The lowest energy per electron in the attractive Hubbard model on a chain with triangles and five sites per cell

Spin-½ electrons move on an infinite one-dimensional lattice with sites A, B, C, D and E in each cell. Each cell's bonds, with the far end's cell offset in brackets, are of four types:
  α: A–B
  β: A–D, B–D
  γ: C–E
  δ: D–E, C–D(1)
Coordination numbers are 2 for A, B, C and E, and 4 for D.

  H = −Σ_bonds t T_ij + Σ_sites U d_i,

with T_ij = Σ_σ (c†_iσ c_jσ + h.c.), n_i = n_i↑ + n_i↓ and d_i = n_i↑ n_i↓. Here t = 1 and U = −1. What is the least x = x_c for which H + xN ≥ 0 at every electron number N? Then −x_c is the infimum of the energy per electron.

Bounds are rounded outwards (lower ones down, upper ones up), and Lanczos's values of Δ up; a tiny safety margin can shift even round values. Percentages come from the printed bounds.

A lower bound on x_c. A pair of energy Δ shows that x_c ≥ −Δ/2. At wave number k the one-electron levels solve ε⁵ − 6ε³ + (2 + 2 cos k)ε² + 5ε − 2 − 2 cos k = 0. Apply c†_A↑ c†_A↓ + c†_B↑ c†_B↓ + c†_C↑ c†_C↓ + 2 c†_D↑ c†_D↓ + c†_E↑ c†_E↓, summed over the cells R with phase exp(ikR) at k = 0, to the empty lattice. Lanczos's recursion from this state has the diagonal elements −1, −21/22, 4511/67738, ≈−0.0090308, ≈0.11838 and squared couplings 11, 3079/484, ≈5.1339, ≈3.8101. Numbers marked ≈ are rounded from exact fractions, which the later steps use. Two vectors give Δ = −43/44 − √(1/1936 + 11) ≤ −4.2939, and further ones −4.9794, −5.1323 and −5.1613.
A larger basis has every configuration, up to translation, that H reaches in a few steps from a pair within one site. With 159 of them, the lowest Δ is about −5.233 at k = 0, −5.226 at π/6, −5.205 at π/3, −5.174 at π/2, −5.137 at 2π/3, −5.105 at 5π/6 and −5.092 at π. At k = 0 the proved bounds are:
steps | configurations | x_c is at least
1 | 17 | 2.2824
2 | 31 | 2.5269
3 | 45 | 2.5719
4 | 59 | 2.5868
6 | 95 | 2.6119
9 | 145 | 2.6164
12 | 195 | 2.6170
One electron at k = 0 has energy at most −2.5615, so x_c ≥ 2.5615, which is no better.

An upper bound. Spread the terms of one cell of H + xN over equivalent places in a cluster operator h, or in several (I, II, …). The whole is then a positive sum of symmetric copies of these, so if the empty state is lowest in each, it is an exact ground state. The table has the least x for which this was proved, with each type of term's total shared equally and with the shares optimized. In equal sharing, each of several clusters counts once for every symmetric copy that it has per cell. The equivalent sites are A ~ B and C ~ E. Sites are named by position, so B1 is site B of cell 1.
row | sites | bonds | equal weights | optimized | excess over 2.617 | seconds
(a) | A0 B0; A0 D0; C0 E0; C0 D1 | 1α; 1β; 1γ; 1δ | 3.090 | 2.804 | 7.1% | <0.1
(b) | A0 B0 D0; C0 D0 E0 | 1α 2β; 1γ 1δ | 3.197 | 2.751 | 5.1% | <0.1
(c) | A0 B0 D0 E0; A0 C0 D0 E0 | 1α 2β 1δ; 1β 1γ 1δ | 3.461 | 2.720 | 3.9% | 0.1
(d) | A0 B0 D0 E0; C0 D0 E0 D1 | 1α 2β 1δ; 1γ 2δ | 3.037 | 2.709 | 3.5% | 0.1
(e) | A0 B0 C0 D0 E0 | 1α 2β 1γ 1δ | 2.941 | 2.699 | 3.1% | <0.1
(f) | C0 E0 A1 B1 D1 E1 | 1α 2β 1γ 2δ | 2.763 | 2.683 | 2.5% | 0.2
(g) | C0 E0 A1 B1 C1 D1 E1 | 1α 2β 2γ 2δ | 2.904 | 2.671 | 2.1% | 0.5
(h) | A0 B0 C0 D0 E0 A1 B1 D1 | 2α 4β 1γ 2δ | 2.660 | 2.660 | 1.6% | 2

Row (a), with sites numbered from 1 as listed, has bonds α 12 in I, β 12 in II, γ 12 in III and δ 12 in IV. At x = 2.81, take
  h on I = −T_12 + 2.007(n_1 + n_2)/2.
  h on II = −2 T_12 − 2 d_1 − 0.5 d_2 + 3.613 n_1 + 1.405 n_2.
  h on III = −T_12 + 2.007(n_1 + n_2)/2.
  h on IV = −2 T_12 − 2 d_1 − 0.5 d_2 + 3.613 n_1 + 1.405 n_2.
With 1, 2, … electrons the lowest levels are all positive: about 0.004, 0.007, 2.01, 4.01 on I; 0.22, 0.009, 4.25, 7.54 on II; 0.004, 0.007, 2.01, 4.01 on III; 0.22, 0.009, 4.25, 7.54 on IV. So x_c ≤ 2.81. The table's 2.804 has a separate certificate, not shown, with less rounded coefficients.

Row (b) has bonds α 12, β 13 23 in I and γ 13, δ 23 in II. At x = 2.76, take
  h on I = −T_12 − 2(T_13 + T_23)/2 − 2(d_1 + d_2)/2 − 0.5 d_3 + 5.52(n_1 + n_2)/2 + 1.378 n_3.
  h on II = −T_13 − 2 T_23 − 0.021 d_1 − 1.979 d_3 − 0.5 d_2 + 0.887 n_1 + 4.633 n_3 + 1.382 n_2.
The levels are all positive: about 0.14, 0.01, 2.76, 5.19, 8.54, 11.30 on I; 0.13, 0.02, 0.95, 1.83, 7.13, 11.30 on II. So x_c ≤ 2.76. The table's 2.751 has a separate certificate.

Row (c) has bonds α 12, β 13 23, δ 34 in I and β 13, γ 24, δ 34 in II. At x = 2.73, take
  h on I = −T_12 − 1.761(T_13 + T_23)/2 − 0.323 T_34 − 2.022(d_1 + d_2)/2 + 0.026 d_4 − 0.591 d_3 + 5.133(n_1 + n_2)/2 + 0.434 n_4 + 1.446 n_3.
  h on II = −0.239 T_13 − T_24 − 1.677 T_34 + 0.022 d_1 − 0.254 d_2 − 1.772 d_4 − 0.409 d_3 + 0.327 n_1 + 0.981 n_2 + 4.045 n_4 + 1.284 n_3.
The levels are all positive: about 0.09, 0.008, 0.53, 1.06, 3.56, 5.74, 8.88, 11.44 on I; 0.08, 0.02, 0.39, 0.78, 1.76, 2.60, 7.22, 10.86 on II. So x_c ≤ 2.73. The table's 2.720 has a separate certificate.

Row (e) has bonds α 12, β 14 24, γ 35, δ 45. At x = 2.7, take
  h = −T_12 − 2(T_14 + T_24)/2 − T_35 − 2 T_45 − 2(d_1 + d_2)/2 − 0.048 d_3 − 1.952 d_5 − d_4 + 5.4(n_1 + n_2)/2 + 0.879 n_3 + 4.521 n_5 + 2.7 n_4.
The levels are all positive: about 0.13, 0.003, 0.74, 1.43, 3.90, 6.07, 9.35, 12.07, 17.45, 22.00. So x_c ≤ 2.7. The table's 2.699 has a separate certificate.

Result: 2.617 ≤ x_c ≤ 2.66. So no larger complex can lie more than 0.043 per electron below the best of the trial states. The upper bound comes from row (h), by a separate certificate that is not shown.